Adsorbed layer on the stuffed kagome lattice, with V₁, V₁′, V₂′, V₃′, ε_A and ε_B

The infinite stuffed kagome lattice consists of the integer points (x, y), of type A where x and y are both even and B elsewhere, with metric R² = x² + xy + y². Each site has an occupation n = 0 or 1, and H = Σ V nᵢnⱼ, counting each pair once, with couplings labelled by symmetry class. A particle also costs ε_A on type A and ε_B on type B. The particles model adatoms on the top (A) and bridge (B) sites of a close-packed layer, ignoring any lower symmetry of the substrate.

class | R² | example | pairs per site
1 | 1 | (0,0) to (1,0), A–B | 3/2
1′ | 1 | (1,0) to (0,1), B–B | 3/2
2′ | 3 | (−1,0) to (0,1), B–B | 3/2
3′ | 4 | (0,0) to (2,0), A–A | 3/4

Bound the least energy per site E₀ at each coverage θ from 0 to 1, for (V₁, V₁′, V₂′, V₃′, ε_A, ε_B) = (12, 11, −8, 6, 0, 11), (6, 4, −3, 2, 1, 0), (3, 1, 1, 1, 1, 0) and (10, 8, 1, 3, 10, 0).

With spatial averages θ = ⟨n⟩ and P = ⟨nᵢnⱼ⟩, the energy per site is E = (3/2)V₁P₁ + (3/2)V₁′P₁′ + (3/2)V₂′P₂′ + (3/4)V₃′P₃′ + (1/4)ε_A θ_A + (3/4)ε_B θ_B. An inequality that holds in every state of a small cluster can be averaged over all the cluster's symmetry images. That makes it a linear constraint on these moments in any configuration, periodic or not. Below, a, b, c, … are the values on a cluster's sites, in order, and brackets give the classes of their pairs. Coexisting domains of two structures attain the chord between their points (θ, E). Kanamori's method proves a chord to be E₀ by writing E minus the chord as a sum of nonnegative terms. Overall θ = (θ_A + 3θ_B)/4.

For (12, 11, −8, 6, 0, 11), E = (33/4)θ_B + 18P₁ + (33/2)P₁′ − 12P₂′ + (9/2)P₃′. A search of periodic cells suggests these structures, with moments (θ_A, θ_B, P₁, P₁′, P₂′, P₃′):
I: the empty lattice; (0, 0, 0, 0, 0, 0); θ = 0, E = 0
II: particles only at (0,1), (3,1), (1,2), with periods (2,2), (−2,4) (12-site √3×√3 cell); (0, 1/3, 0, 0, 1/3, 0); θ = 1/4, E = −5/4
III: particles only where x − y ≡ 0 mod 3 (12-site √3×√3 cell); (1/3, 1/3, 0, 0, 1/3, 0); θ = 1/3, E = −5/4
IV: particles only at (1,0), (0,1), (2,1), (3,1), (1,2), (1,3), with periods (2,2), (−2,4) (12-site √3×√3 cell); (0, 2/3, 0, 1/3, 2/3, 0); θ = 1/2, E = 3
V: vacancies only at (0,0), (1,0), (2,1), (0,2), (1,3), with periods (2,2), (−2,4) (12-site √3×√3 cell); (1/3, 2/3, 1/6, 1/3, 2/3, 0); θ = 7/12, E = 6
VI: vacancies on type A and particles on type B; (0, 1, 0, 1, 1, 0); θ = 3/4, E = 51/4
VII: vacancies only at (0,0), (2,0), with periods (2,2), (−2,4) (12-site √3×√3 cell); (1/3, 1, 1/3, 1, 1, 0); θ = 5/6, E = 75/4
VIII: vacancies only at (0,0), with periods (2,2), (−2,4) (12-site √3×√3 cell); (2/3, 1, 2/3, 1, 1, 1/3); θ = 11/12, E = 105/4
IX: the full lattice; (1, 1, 1, 1, 1, 1); θ = 1, E = 141/4

On the pair a (−1,0), b (0,1) [types BB; in class 2′], L₁ = ⟨a(1−b)⟩ = θ_B − P₂′ ≥ 0.
Chord I–II is exact, as E + 5θ = 12L₁ + (5/4)θ_A + 18P₁ + (33/2)P₁′ + (9/2)P₃′ ≥ 0.
On the equilateral triangle a (1,0), b (0,1), c (1,1) [types BBB; all pairs in class 1′], the integer N = a+b+c has ⟨N⟩ = 3θ_B and ⟨N²⟩ = 3θ_B + 6P₁′, so (N−1)(N−2) ≥ 0 gives L₂ = 1 − 3θ_B + 3P₁′ ≥ 0.
Chord II–III is exact, as E + 5/4 = 12L₁ + (5/4)L₂ + 18P₁ + (51/4)P₁′ + (9/2)P₃′ ≥ 0.
On (0,0), (1,0), (0,1) [types ABB; ab, ac in class 1; bc in 1′], (a+b+c−1)(a+b+c−2) ≥ 0 gives L₃ = 1 − θ_A − 2θ_B + 2P₁ + P₁′ ≥ 0.
Chord III–IV is exact, as E − ((51/2)θ − 39/4) = 12L₁ + (27/8)L₂ + (51/8)L₃ + (21/4)P₁ + (9/2)P₃′ ≥ 0.
On (1,0), (0,1) [types BB; in class 1′], L₄ = ⟨(1−a)(1−b)⟩ = 1 − 2θ_B + P₁′ ≥ 0.
Chord IV–V is exact, as E − (36θ − 15) = 12L₁ + (3/4)L₂ + 9L₃ + (21/4)L₄ + (9/2)P₃′ ≥ 0.
On (0,0), (1,0), (2,0) [types ABA; ab, bc in 1; ac in 3′], (a+b+c−1)(a+b+c−2) ≥ 0 gives L₅ = 1 − 2θ_A − θ_B + 2P₁ + P₃′ ≥ 0.
Chord V–VI is exact, as E − ((81/2)θ − 141/8) = 12L₁ + (63/8)L₃ + (69/8)L₄ + (9/8)L₅ + (27/8)P₃′ ≥ 0.
On (0,0), (1,0) [types AB; in class 1], L₆ = ⟨(1−a)(1−b)⟩ = 1 − θ_A − θ_B + P₁ ≥ 0.
Chord VI–VII is exact, as E − (72θ − 165/4) = (3/4)L₁ + (33/2)L₄ + (9/2)L₅ + 9L₆ + (45/4)(1 − P₂′) ≥ 0.
On (0,0), (2,0), (0,2) [types AAA; all pairs in class 3′], (a+b+c−1)(a+b+c−2) ≥ 0 gives L₇ = 1 − 3θ_A + 3P₃′ ≥ 0.
Chord VII–VIII is exact, as E − (90θ − 225/4) = (33/2)L₄ + 18L₆ + (3/2)L₇ + (33/4)(1 − θ_B) + 12(1 − P₂′) ≥ 0.
On (0,0), (2,0) [types AA; in class 3′], L₈ = ⟨(1−a)(1−b)⟩ = 1 − 2θ_A + P₃′ ≥ 0.
Chord VIII–IX is exact, as E − (108θ − 291/4) = (33/2)L₄ + 18L₆ + (9/2)L₈ + (87/4)(1 − θ_B) + 12(1 − P₂′) ≥ 0.

So at chemical potential μ the ground state has θ = 1/4 for −5 < μ < 0, θ = 1/3 for 0 < μ < 51/2, θ = 1/2 for 51/2 < μ < 36, θ = 7/12 for 36 < μ < 81/2, θ = 3/4 for 81/2 < μ < 72, θ = 5/6 for 72 < μ < 90 and θ = 11/12 for 90 < μ < 108. A linear program at fixed θ also bounds E₀, starting from the range that the one-site moments leave each term alone (Fréchet's inequalities). The table gives its bound at the θ of II, III, IV, V, VI, VII and VIII as larger clusters are admitted, and the worst gap there, relative to the 69/8 by which VI beats a random arrangement with the same θ, which has E = 171/8.

θ | 1/4 | 1/3 | 1/2 | 7/12 | 3/4 | 5/6 | 11/12 | gap
each term alone (Fréchet) | −5/4 | −5/3 | −15/8 | 3 | 51/4 | 75/4 | 105/4 | 57%
plus L on ≤ 3 sites | −5/4 | −5/4 | 3 | 6 | 51/4 | 75/4 | 105/4 | 0

For (6, 4, −3, 2, 1, 0), E = (1/4)θ_A + 9P₁ + 6P₁′ − (9/2)P₂′ + (3/2)P₃′. The candidates are:
I: θ = 0, E = 0
II: θ = 1/4, E = −3/2
III: θ = 1/3, E = −17/12
IV: θ = 1/2, E = −1
VI: θ = 3/4, E = 3/2
VII: θ = 5/6, E = 55/12
VIII: θ = 11/12, E = 49/6
IX: θ = 1, E = 49/4

Chord I–II is exact, as E + 6θ = (9/2)L₁ + (7/4)θ_A + 9P₁ + 6P₁′ + (3/2)P₃′ ≥ 0.
Chord II–III is exact, as E − (θ − 7/4) = (9/2)L₁ + (7/4)L₂ + 9P₁ + (3/4)P₁′ + (3/2)P₃′ ≥ 0.
Chord III–IV is exact, as E − ((5/2)θ − 9/4) = (9/2)L₁ + (15/8)L₂ + (3/8)L₃ + (33/4)P₁ + (3/2)P₃′ ≥ 0.
Chord IV–VI is exact, as E − (10θ − 6) = (9/2)L₁ + (9/4)L₃ + (15/4)L₄ + (9/2)P₁ + (3/2)P₃′ ≥ 0.
Chord VI–VII is exact, as E − (37θ − 105/4) = 6L₄ + (3/2)L₅ + 6L₆ + (33/4)(1 − θ_B) + (9/2)(1 − P₂′) ≥ 0.
Chord VII–VIII is exact, as E − (43θ − 125/4) = 6L₄ + 9L₆ + (1/2)L₇ + (45/4)(1 − θ_B) + (9/2)(1 − P₂′) ≥ 0.
Chord VIII–IX is exact, as E − (49θ − 147/4) = 6L₄ + 9L₆ + (3/2)L₈ + (63/4)(1 − θ_B) + (9/2)(1 − P₂′) ≥ 0.
So θ = 1/4 for −6 < μ < 1, θ = 1/3 for 1 < μ < 5/2, θ = 1/2 for 5/2 < μ < 10, θ = 3/4 for 10 < μ < 37, θ = 5/6 for 37 < μ < 43 and θ = 11/12 for 43 < μ < 49.

For (3, 1, 1, 1, 1, 0), E = (1/4)θ_A + (9/2)P₁ + (3/2)P₁′ + (3/2)P₂′ + (3/4)P₃′. The candidates are:
I: θ = 0, E = 0
X: particles only at (0,1), with periods (2,0), (0,2) (4-site cell); (0, 1/3, 0, 0, 0, 0); θ = 1/4, E = 0
XI: particles only where x + y ≡ 1 mod 2 (4-site cell); (0, 2/3, 0, 1/3, 1/3, 0); θ = 1/2, E = 1
VI: θ = 3/4, E = 3
VII: θ = 5/6, E = 55/12
VIII: θ = 11/12, E = 77/12
IX: θ = 1, E = 17/2

Chord I–X is exact, as E = (1/4)θ_A + (9/2)P₁ + (3/2)P₁′ + (3/2)P₂′ + (3/4)P₃′ ≥ 0.
On (1,−1), (−1,0), (0,1) [types BBB; all pairs in class 2′], (a+b+c−1)(a+b+c−2) ≥ 0 gives L₉ = 1 − 3θ_B + 3P₂′ ≥ 0.
On the rhombus a (0,0), b (1,0), c (−1,1), d (0,1) [types ABBB; ab, ac, ad in 1; bd, cd in 1′; bc in 2′], N = a+b+c+d has ⟨N⟩ = θ_A + 3θ_B and ⟨N²⟩ = θ_A + 3θ_B + 6P₁ + 4P₁′ + 2P₂′, so (N−1)(N−2) ≥ 0 gives L₁₀ = 1 − θ_A − 3θ_B + 3P₁ + 2P₁′ + P₂′ ≥ 0.
Chord X–XI is exact, as E − (4θ − 1) = (1/4)L₉ + (3/4)L₁₀ + (9/4)P₁ + (3/4)P₃′ ≥ 0.
On (−1,0), (0,0), (0,1) [types BAB; ab, bc in 1; ac in 2′], (a+b+c−1)(a+b+c−2) ≥ 0 gives L₁₁ = 1 − θ_A − 2θ_B + 2P₁ + P₂′ ≥ 0.
Chord XI–VI is exact, as E − (8θ − 3) = (1/4)L₃ + (5/4)L₄ + (3/2)L₁₁ + P₁ + (3/4)P₃′ ≥ 0.
On the sites of L₁, L₁₂ = ⟨(1−a)(1−b)⟩ = 1 − 2θ_B + P₂′ ≥ 0.
Chord VI–VII is exact, as E − (19θ − 45/4) = (3/2)L₄ + (3/4)L₅ + 3L₆ + (3/2)L₁₂ + (9/2)(1 − θ_B) ≥ 0.
Chord VII–VIII is exact, as E − (22θ − 55/4) = (3/2)L₄ + (9/2)L₆ + (1/4)L₇ + (3/2)L₁₂ + 6(1 − θ_B) ≥ 0.
Chord VIII–IX is exact, as E − (25θ − 33/2) = (3/2)L₄ + (9/2)L₆ + (3/4)L₈ + (3/2)L₁₂ + (33/4)(1 − θ_B) ≥ 0.
So θ = 1/4 for 0 < μ < 4, θ = 1/2 for 4 < μ < 8, θ = 3/4 for 8 < μ < 19, θ = 5/6 for 19 < μ < 22 and θ = 11/12 for 22 < μ < 25.

For (10, 8, 1, 3, 10, 0), E = (5/2)θ_A + 15P₁ + 12P₁′ + (3/2)P₂′ + (9/4)P₃′. The candidates are:
I: θ = 0, E = 0
X: θ = 1/4, E = 0
III: θ = 1/3, E = 4/3
XI: θ = 1/2, E = 9/2
VI: θ = 3/4, E = 27/2
VII: θ = 5/6, E = 58/3
VIII: θ = 11/12, E = 311/12
IX: θ = 1, E = 133/4

Chord I–X is exact, as E = (5/2)θ_A + 15P₁ + 12P₁′ + (3/2)P₂′ + (9/4)P₃′ ≥ 0.
Chord X–III is exact, as E − (16θ − 4) = (5/2)L₂ + (3/2)L₁₀ + (21/2)P₁ + (3/2)P₁′ + (9/4)P₃′ ≥ 0.
Chord III–XI is exact, as E − (19θ − 5) = (11/4)L₂ + (3/4)L₃ + (3/2)L₁₀ + 9P₁ + (9/4)P₃′ ≥ 0.
Chord XI–VI is exact, as E − (36θ − 27/2) = (13/2)L₃ + (11/2)L₄ + (3/2)L₁₂ + 2P₁ + (9/4)P₃′ ≥ 0.
Chord VI–VII is exact, as E − (70θ − 39) = 12L₄ + (9/4)L₅ + (21/2)L₆ + (3/2)L₁₂ + (51/4)(1 − θ_B) ≥ 0.
Chord VII–VIII is exact, as E − (79θ − 93/2) = 12L₄ + 15L₆ + (3/4)L₇ + (3/2)L₁₂ + (69/4)(1 − θ_B) ≥ 0.
Chord VIII–IX is exact, as E − (88θ − 219/4) = 12L₄ + 15L₆ + (9/4)L₈ + (3/2)L₁₂ + 24(1 − θ_B) ≥ 0.
So θ = 1/4 for 0 < μ < 16, θ = 1/3 for 16 < μ < 19, θ = 1/2 for 19 < μ < 36, θ = 3/4 for 36 < μ < 70, θ = 5/6 for 70 < μ < 79 and θ = 11/12 for 79 < μ < 88.

The searches whose results were kept took 0.5 s.